Cutting a C₁₆H₁₂ hydrocarbon with three hexagons into fragments: lower bounds in the extended Hubbard model

The molecule is C₁₆H₁₂, with the SMILES C=C1C=CC2=CC(=C)C3=CC=CC=C3C2=C1. Its 16 carbons, numbered in that order, have one π orbital each, and the 18 bonds are 1–2–…–8, 9–10–…–16, 2–16, 5–15, 7–9 and 9–14. The Hamiltonian is H = −t Σ hᵢⱼ + U Σ nᵢ↑nᵢ↓ + V Σ (nᵢ − 1)(nⱼ − 1), where hᵢⱼ = Σσ (c†ᵢσ cⱼσ + h.c.) hops along a bond. Here t = 1, U = 12 and V = 1 on the bonds, so energies are in units of t.

We bound E₀, the lowest energy of this finite lattice model with 16 π electrons, using interacting pieces of at most six atoms.

Bounds are rounded outwards (lower ones down, upper ones up, after a tiny safety margin that can shift even round values). Gaps and percentages come from the printed numbers.

From above, the best determinant found, which breaks spin symmetry with |n↑ − n↓| up to 0.98, gives −3.231 and a matrix-product state of bond dimension 200 gives E₀ ≤ −4.205, with a hopping energy of −8.16. For a lower bound, put xᵢ = nᵢ − 1 and qᵢ = xᵢ²/2. Since Σxᵢ = 0, the on-site terms equal 12Σqᵢ. If H is cut into pieces, E₀ is at least the sum of their lowest eigenvalues, each taken over all electron numbers N and spins S (Anderson's bound).

Start with the bonds. Each term is shared equally among those of the 18 pieces that contain it. Like pieces share a row.

piece | how many | N, S | energy ≥
−h₁₂ + 12q₁ + 4q₂ + x₁x₂ | 2 | 2, 0 | −0.531129
−h₂₃ + 4q₂ + 6q₃ + x₂x₃ | 8 | 2, 0 | −0.828428
−h₃₄ + 6(q₃ + q₄) + x₃x₄ | 4 | 2, 0 | −0.701563
−h₅,₁₅ + 4(q₅ + q₁₅) + x₅x₁₅ | 4 | 2, 0 | −1.000001

So E₀ ≥ −2×0.531129 − 8×0.828428 − 4×0.701563 − 4×1.000001 = −14.495938. The pieces' ground states disagree: ⟨q₇⟩ is 0.033 in {7, 8} but 0.100 in {7, 9} (the trial state has 0.028). Moving a little of a term to the piece where it contributes the higher energy raises the sum.

The next table tunes the shares, then adds a free-electron piece that spans the whole graph (its minimum is −Σ|one-electron levels|), and then lets overlapping pieces trade terms Sᵢ·Sⱼ, xᵢxⱼ and longer hops that cancel in the sum. A piece that lies inside a larger one is dropped. A linking piece is a bond that those rings miss, with its neighbours if that makes at most six.

pieces | how many | atoms in each | equal | tuned | free piece | trades | gap/hopping energy | seconds
bonds | 18 | 2 | −14.496 | −14.076 | −13.414 | −13.414 | 113% | 1.7
stars (an atom and its neighbours) | 14 | 3–4 | −7.347 | −5.159 | −5.159 | −5.139 | 11% | 5.8
connected triples | 26 | 3 | −8.391 | −6.489 | −6.489 | −6.463 | 28% | 11
hexagons with linking pieces | 5 | 4–6 | −6.340 | −5.529 | −5.529 | −5.467 | 15% | 16
connected sets of four | 42 | 4 | −7.865 | −4.993 | −4.993 | −4.824 | 7.6% | 80
bonds with all their neighbours | 16 | 4–6 | −6.765 | −4.681 | −4.681 | −4.572 | 4.5% | 58

For the bonds with all their neighbours, the three steps remove 81%, 0% and 4% of the equal shares' gap. The stars end above the hexagons with linking pieces, although the latter have up to six atoms.

Here is a whole certificate on the stars, with the shares from the column “tuned” rounded. A piece's slack is its mean in the trial state less its bound.

piece | copies | N, S | energy ≥ | slack
−h₁₂ − 0.65h₂₃ − 0.8h₂,₁₆ + 12q₁ + 11.7q₂ − 0.1q₃ + 1.75q₁₆ + x₁x₂ − 0.7x₂x₃ − 0.9x₂x₁₆ | 1 | 3, 1/2 or 5, 1/2 | −0.658 | 0.074
−0.35h₂₃ − 0.45h₃₄ + 10.55q₃ + 1.2q₄ + 1.7x₂x₃ + 1.1x₃x₄ | 1 | 3, 1/2 | −0.240 | 0.044
−0.2h₂,₁₆ − 0.25h₁₅,₁₆ + 0.3q₂ + 0.2q₁₅ + 7.95q₁₆ + 1.9x₂x₁₆ + 1.4x₁₅x₁₆ | 1 | 3, 1/2 | −0.132 | 0.036
−0.55h₃₄ − 0.45h₄₅ + 1.55q₃ + 9.4q₄ − 0.05q₅ − 0.1x₃x₄ + 0.25x₄x₅ | 1 | 3, 1/2 | −0.311 | 0.052
−0.55(h₄₅ + h₅,₁₅) − 0.75h₅₆ + 1.4q₄ + 11.85q₅ + 2.2q₆ − 0.1q₁₅ + 0.75x₄x₅ − 0.4x₅x₆ + 0.2x₅x₁₅ | 1 | 4, 1 | −0.521 | 0.112
−0.25h₅₆ − 0.2h₆₇ + 0.15q₅ + 8.05q₆ + 0.3q₇ + 1.4x₅x₆ + 1.95x₆x₇ | 1 | 2, 0 or 4, 0 | −0.133 | 0.038
−0.45h₅,₁₅ − 0.55h₁₄,₁₅ − 0.75h₁₅,₁₆ + 0.05q₅ + 0.5q₁₄ + 11.8q₁₅ + 2.3q₁₆ + 0.8x₅x₁₅ + 0.4x₁₄x₁₅ − 0.4x₁₅x₁₆ | 1 | 4, 1 | −0.495 | 0.113
−0.8h₆₇ − h₇₈ − 0.7h₇₉ + 1.75q₆ + 11.6q₇ + 12q₈ − 0.05q₉ − 0.95x₆x₇ + x₇x₈ − 1.3x₇x₉ | 1 | 4, 1 | −0.669 | 0.079
−0.3h₇₉ − 0.5h₉,₁₀ − 0.45h₉,₁₄ + 0.1q₇ + 11.55q₉ + 1.4q₁₀ + 0.35q₁₄ + 2.3x₇x₉ + 1.25x₉x₁₀ + 1.05x₉x₁₄ | 1 | 3, 1/2 or 5, 1/2 | −0.342 | 0.088
−0.5(h₉,₁₀ + h₁₀,₁₁) − 0.1q₉ + 9.3q₁₀ + 1.35q₁₁ − 0.25x₉x₁₀ + 0.4x₁₀x₁₁ | 1 | 3, 1/2 | −0.321 | 0.060
−0.55h₉,₁₄ − 0.6h₁₃,₁₄ − 0.45h₁₄,₁₅ + 0.6q₉ + 1.7q₁₃ + 11.25q₁₄ + 0.1q₁₅ − 0.05x₉x₁₄ + 0.6(x₁₃x₁₄ + x₁₄x₁₅) | 1 | 4, 1 | −0.448 | 0.113
−0.5h₁₀,₁₁ − 0.45h₁₁,₁₂ + 1.3q₁₀ + 10.4q₁₁ + 0.1q₁₂ + 0.6(x₁₀x₁₁ + x₁₁x₁₂) | 1 | 3, 1/2 | −0.284 | 0.048
−0.55h₁₁,₁₂ − 0.6h₁₂,₁₃ + 0.25q₁₁ + 10.75q₁₂ + 1.3q₁₃ + 0.4x₁₁x₁₂ + 0.25x₁₂x₁₃ | 1 | 3, 1/2 | −0.379 | 0.067
−0.4(h₁₂,₁₃ + h₁₃,₁₄) + 1.15q₁₂ + 9q₁₃ − 0.1q₁₄ + 0.75x₁₂x₁₃ + 0.4x₁₃x₁₄ | 1 | 2, 0 or 4, 0 | −0.246 | 0.051

So E₀ ≥ −0.658 − 0.240 − 0.132 − 0.311 − 0.521 − 0.133 − 0.495 − 0.669 − 0.342 − 0.321 − 0.448 − 0.284 − 0.379 − 0.246 = −5.179. The slacks add up to 0.975, which is this certificate's gap up to rounding, and 12% of that lies in the piece on {5, 14, 15, 16}. The best entry in the table of all the cuts gives −4.572 ≤ E₀ ≤ −4.205.